Stacking of close-packed layers, with J₁, J₂, J₃, J₄ and J₅

An infinite stack of close-packed layers has each layer in position A, B or C, unlike the one below. Let σᵢ = +1 if the step to layer i is A→B, B→C or C→A, and −1 otherwise. The energy is the sum over i of w = −J₁σᵢ₋₁σᵢ − J₂σᵢ₋₂σᵢ − J₃σᵢ₋₃σᵢ − J₄σᵢ₋₄σᵢ − J₅σᵢ₋₅σᵢ. Bound the least energy per layer, E₀, over all sequences, for (J₁, J₂, J₃, J₄, J₅) = (3, −2, 1, 1, −2) and (6, −1, −2, −2, 4).

Call a layer h if its two neighbours have the same position, and c otherwise. Then σ changes sign exactly at the h layers, so the letters fix every term. A sequence is a walk v → v′ on 16 states, the last four symbols, and w(x) is the cost of appending x. For any function u, u(v′) − u(v) telescopes, so E₀ ≥ min [w + u(v′) − u(v)] over all steps. Any cycle's mean cost is an upper bound, and the best u reaches the minimum mean cycle.

For (3, −2, 1, 1, −2), no step is cheaper than appending c to hchh, so E₀ ≥ −3 − 2 − 1 − 1 − 2 = −9. Howard's policy iteration chooses one step p from each state, at first the cheapest. It keeps the best cycle, reroutes the states that miss it, and solves u(v) = w − (cycle mean) + u(v′) along p. The next round takes the steps of least w + u(v′). The table gives each round's p, after rerouting, and its u.

v | w(c) | w(h) | p₁ | u₁ | p₂ | u₂ | p₃ | u₃
cccc | −1 | 1 | h | 8 | h | 36/5 | h | 36/5
ccch | −5 | 5 | h | 4 | c | 14/5 | c | 14/5
cchc | −1 | 1 | h | 4 | h | 22/5 | h | 22/5
cchh | −5 | 5 | c | −4 | c | −12/5 | c | −12/5
chcc | −3 | 3 | h | 6 | h | 42/5 | c | 6
chch | −3 | 3 | c | 0 | h | 0 | h | 0
chhc | 1 | −1 | h | −2 | h | −4/5 | h | −4/5
chhh | −7 | 7 | c | −2 | c | 6/5 | c | −2/5
hccc | −5 | 5 | c | 6 | c | 28/5 | c | 28/5
hcch | −1 | 1 | h | 0 | h | 2 | h | 2
hchc | 3 | −3 | h | 0 | h | 2/5 | h | 2/5
hchh | −9 | 9 | c | −8 | c | −32/5 | c | −32/5
hhcc | 1 | −1 | h | 2 | h | 22/5 | h | 22/5
hhch | −7 | 7 | c | −4 | c | −16/5 | c | −16/5
hhhc | −3 | 3 | c | 2 | c | 24/5 | h | 16/5
hhhh | −3 | 3 | c | 2 | c | 26/5 | c | 18/5

Gaps are relative to the full range of the energy per layer, from the minimum to the maximum mean cycle, 8.
Round 1: repeating (ch) = 4H gives E₀ ≤ −3. A worst step, ccch → cchc, gives E₀ ≥ −5 + 4 − 4 = −5, a gap of 25%.
Round 2: repeating (hchch) = 10H gives E₀ ≤ −17/5. The worst step, chcc → hccc, gives E₀ ≥ −3 + 28/5 − 42/5 = −29/5, a gap of 30%.
Round 3: repeating (hchch) = 10H gives E₀ ≤ −17/5. Take u = u₃. Then no excess Δ = w + u(v′) − u(v) + 17/5 is negative:

v | u | Δ(c) | Δ(h)
cccc | 36/5 | 12/5 | 0
ccch | 14/5 | 0 | 16/5
cchc | 22/5 | 4 | 0
cchh | −12/5 | 0 | 52/5
chcc | 6 | 0 | 12/5
chch | 0 | 4/5 | 0
chhc | −4/5 | 48/5 | 0
chhh | −2/5 | 0 | 72/5
hccc | 28/5 | 0 | 28/5
hcch | 2 | 24/5 | 0
hchc | 2/5 | 12 | 0
hchh | −32/5 | 0 | 92/5
hhcc | 22/5 | 28/5 | 0
hhch | −16/5 | 0 | 36/5
hhhc | 16/5 | 8/5 | 0
hhhh | 18/5 | 0 | 32/5

Δ vanishes along hchh → chhc → hhch → hchc → chch → hchh, which repeats (chchh), the polytype 10H with layers ABCBABACAB, so E₀ = (J₁ + 3J₂ − 3J₃ − J₄ + 5J₅)/5 = −17/5. No other cycle ties. A cheapest fault, …(chchh) chchchh (chchh)…, pays 4/5 on chch → hchc. Now vary J₃ alone. As E₀ is concave, certificates at the crossings and limits (not shown) prove the whole table.

a ground state | E₀ | range
(cch) = 6H | (3J₃ − 2)/3 | J₃ ≤ −8/3
(cccch) = 10H | (J₃ − 14)/5 | −8/3 ≤ J₃ ≤ −1
(ch) = 4H | −3 | −1 ≤ J₃ ≤ 1/3
(chchh) = 10H | (−14 − 3J₃)/5 | 1/3 ≤ J₃ ≤ 7
(c) = 3C | −J₃ | J₃ ≥ 7

For (6, −1, −2, −2, 4), no step is cheaper than appending c to hcch, so E₀ ≥ −6 − 1 − 2 − 2 − 4 = −15.

v | w(c) | w(h) | p₁ | u₁ | p₂ | u₂ | p₃ | u₃
cccc | −5 | 5 | c | 0 | h | 56/5 | h | 56/5
ccch | −7 | 7 | c | 10 | c | −2/5 | c | −2/5
cchc | −5 | 5 | c | 12 | h | 0 | h | 0
cchh | −7 | 7 | c | −2 | c | −2 | c | −2
chcc | −1 | 1 | c | 12 | h | −4/5 | h | −4/5
chch | −11 | 11 | c | −2 | c | −58/5 | c | −58/5
chhc | −9 | 9 | c | 0 | c | −8/5 | c | −8/5
chhh | −3 | 3 | c | 10 | c | 10 | c | 38/5
hccc | 3 | −3 | c | 8 | h | 16/5 | h | 16/5
hcch | −15 | 15 | c | 2 | c | −42/5 | c | −42/5
hchc | −13 | 13 | c | 4 | c | −36/5 | c | −36/5
hchh | 1 | −1 | h | 14 | c | 6 | c | 6
hhcc | −9 | 9 | c | 4 | c | 4/5 | c | 4/5
hhch | −3 | 3 | c | 6 | c | −18/5 | c | −18/5
hhhc | −1 | 1 | c | 8 | c | 32/5 | h | 4
hhhh | −11 | 11 | c | 2 | c | 2 | c | −2/5

Gaps are relative to the full range, 88/5.
Round 1: repeating (c) = 3C gives E₀ ≤ −5. The worst step, hchh → chhc, gives E₀ ≥ 1 − 14 = −13, a gap of 45%.
Round 2: repeating (hcchc) = 15R gives E₀ ≤ −33/5. The worst step, hhhc → hhch, gives E₀ ≥ 1 − 18/5 − 32/5 = −9, a gap of 14%.
Round 3: repeating (hcchc) = 15R gives E₀ ≤ −33/5. Take u = u₃. Then no excess Δ = w + u(v′) − u(v) + 33/5 is negative:

v | u | Δ(c) | Δ(h)
cccc | 56/5 | 8/5 | 0
ccch | −2/5 | 0 | 12
cchc | 0 | 4/5 | 0
cchh | −2 | 0 | 116/5
chcc | −4/5 | 48/5 | 0
chch | −58/5 | 0 | 176/5
chhc | −8/5 | 0 | 68/5
chhh | 38/5 | 0 | 8/5
hccc | 16/5 | 88/5 | 0
hcch | −42/5 | 0 | 28
hchc | −36/5 | 0 | 76/5
hchh | 6 | 0 | 36/5
hhcc | 4/5 | 0 | 32/5
hhch | −18/5 | 0 | 96/5
hhhc | 4 | 12/5 | 0
hhhh | −2/5 | 0 | 88/5

Δ vanishes along chch → hchc → chcc → hcch → cchc → chch, which repeats (cchch), the polytype 15R with layers ABCACBCABACABCB, so E₀ = (3J₂ + 3J₃ − J₁ − J₄ − 5J₅)/5 = −33/5. No other cycle ties. A cheapest fault, …(cchch) cchcchch (cchch)…, pays 4/5 on cchc → chcc. Now vary J₅ alone.

a ground state | E₀ | range
(cccch) = 10H | J₅ − 5 | J₅ ≤ −2
(ccch) = 8H | (J₅ − 12)/2 | −2 ≤ J₅ ≤ 6/5
(cch) = 6H | (−15 − J₅)/3 | 6/5 ≤ J₅ ≤ 18/5
(cchch) = 15R | (−13 − 5J₅)/5 | J₅ ≥ 18/5